Grand potential of free fermions on the trilayer square lattice at T = 1/2

The infinite trilayer square lattice has sites A, B and C in each cell (r₁,r₂). The bonds are A–A(1,0), A–A(0,1), A–B, B–B(1,0), B–B(0,1), B–C, C–C(1,0), C–C(0,1) and their translates, where a bare letter means cell 0. Spinless fermions hop with the one-particle matrix h, whose elements are −1 on every bond, with site energies −1 on A, C and 1 on B measured from the chemical potential. With Boltzmann's constant 1, bound W = −1/6 − T ln 2 − Ω, where Ω is the grand potential per site.

Bounds are rounded outwards (lower ones down, upper ones up), and the gaps between them come from the printed numbers.

Over h's eigenvalues ε, Ω = ⟨ε⟩/2 − T⟨ln 2cosh(ε/2T)⟩. So W is the mean of g(x) = (1/2) ln cosh(√x) over the spectrum of x = h². As a sum of T ln(1 + x/ν²) over Matsubara frequencies ν, g has derivatives of alternating sign. The absolute entries of h map the site weights (2, 3, 2) to (13, 19, 13), at most 13/2 times as much, so x ≤ 169/4.

Summing the squares in a row of hᵏ gives the diagonal of h²ᵏ.
At A and C, h²: 6×1² = 6; h⁴: 6² + 12×2² + 5×1² = 89; h⁶: 5×15² + 14² + 8×6² + 20×3² + 5×1² = 1794; h⁸: 89² + 8×48² + 4×44² + 5×28² + 20×12² + 8×6² + 20×4² + 4×1² = 41509.
At B, h²: 7×1² = 7; h⁴: 7² + 16×2² + 4×1² = 117; h⁶: 4×18² + 3×15² + 12×6² + 20×3² + 4×1² = 2587; h⁸: 117² + 4×60² + 12×48² + 4×34² + 24×12² + 4×6² + 20×4² + 4×1² = 64285.

For k = 0, 1, …, the moments mₖ = ⟨xᵏ⟩ begin 1, 19/3, 295/3, 6175/3, 49101, 3775639/3, 101347363/3, 2810162843/3. The means of (169/4 − x)xᵏ begin 431/12, 677/4, 8385/4, 454363/12, 9791651/12, 77564513/4.

A Gauss, Radau or Lobatto rule replaces the spectrum by a few weighted nodes with the same moments up to order K, fixing none, one or both ends of x's range as nodes. The others are the roots of a polynomial that is orthogonal under the weight which vanishes at those ends. The rule integrates a Hermite interpolant of g, whose remainder has one sign, so rules with a node at 0 give lower bounds and the others upper bounds.
K = 1: Lobatto gives (431/507) g(0) + (76/507) g(169/4), so W ≥ 0.435.
   Gauss gives g(19/3), so W ≤ 0.915.
K = 2: Radau gives (524/885) g(0) + (361/885) g(295/19), so W ≥ 0.662.
   Radau gives 0.9568 g(2031/431) + 0.04318 g(169/4) ≈ 0.7131 + 0.1254, so W ≤ 0.839.
K = 3: Lobatto gives 0.52666 g(0) + 0.45757 g(8385/677) + 0.015765 g(169/4) ≈ 0 + 0.6468 + 0.0458, so W ≥ 0.692.
   Gauss, from the roots of 131x² − 3230x + 7575, gives 0.80890 g(2.6246) + 0.1911 g(22.03) ≈ 0.3904 + 0.3823, so W ≤ 0.773.
K = 4: Radau, from the roots of 7575x² − 244283x + 1330940, gives 0.3972 g(0) + 0.4858 g(6.943) + 0.11699 g(25.305) ≈ 0 + 0.4729 + 0.2537, so W ≥ 0.726.
   Radau, from the roots of 1679211x² − 36185162x + 72509307, gives 0.7674 g(2.236) + 0.2271 g(19.31) + 0.005489 g(169/4) ≈ 0.327 + 0.420 + 0.016, so W ≤ 0.763.
K = 5: Lobatto, from the roots of x² − 29.160x + 137.44, gives 0.3612 g(0) + 0.4936 g(5.912) + 0.1431 g(23.25) + 0.002106 g(169/4) ≈ 0 + 0.431 + 0.295 + 0.006, so W ≥ 0.732.
   Gauss, from the roots of 396517x³ − 16398911x² + 158723008x − 208850294, gives 0.6621 g(1.557) + 0.26251 g(12.305) + 0.075371 g(27.496) ≈ 0.210 + 0.370 + 0.171, so W ≤ 0.751.

Gaps are relative to the last row's midpoint, W ≈ 0.743, and some odd K are skipped.
K | W ≥ | W ≤ | gap/W
6 | 0.7393 | 0.7486 | 1.3%
7 | 0.7406 | 0.7454 | 0.65%
8 | 0.7422 | 0.7448 | 0.35%
10 | 0.74303 | 0.74373 | 0.094%
12 | 0.74324 | 0.74345 | 0.028%
14 | 0.743310 | 0.743370 | 0.0081%
16 | 0.743328 | 0.743346 | 0.0024%
18 | 0.7433332 | 0.7433387 | 0.00074%
20 | 0.7433348 | 0.7433366 | 0.00024%
These rules and 20 exact moments took 0.2 s. The high-temperature series begins 19/12 − 295/72 + 1235/54 − 278239/1680 ≈ −145.3, with growing terms. At K = 8, knowing only x ≤ 169/2 gives W ≤ 0.7451, and having no ceiling W ≤ 0.7454, which multiply the gap by 1.1 and 1.2.

The derivatives of ½√x tanh(√x/2T) and of √x alternate too. At K = 20, the first gives the energy −1.147192 ≤ ⟨H − μN⟩ ≤ −1.147172 per site, hence for the entropy s = (⟨H − μN⟩ − Ω)/T, 0.218766 ≤ s ≤ 0.218810. The second gives −1.207 ≤ Ω ≤ −1.195 at T = 0.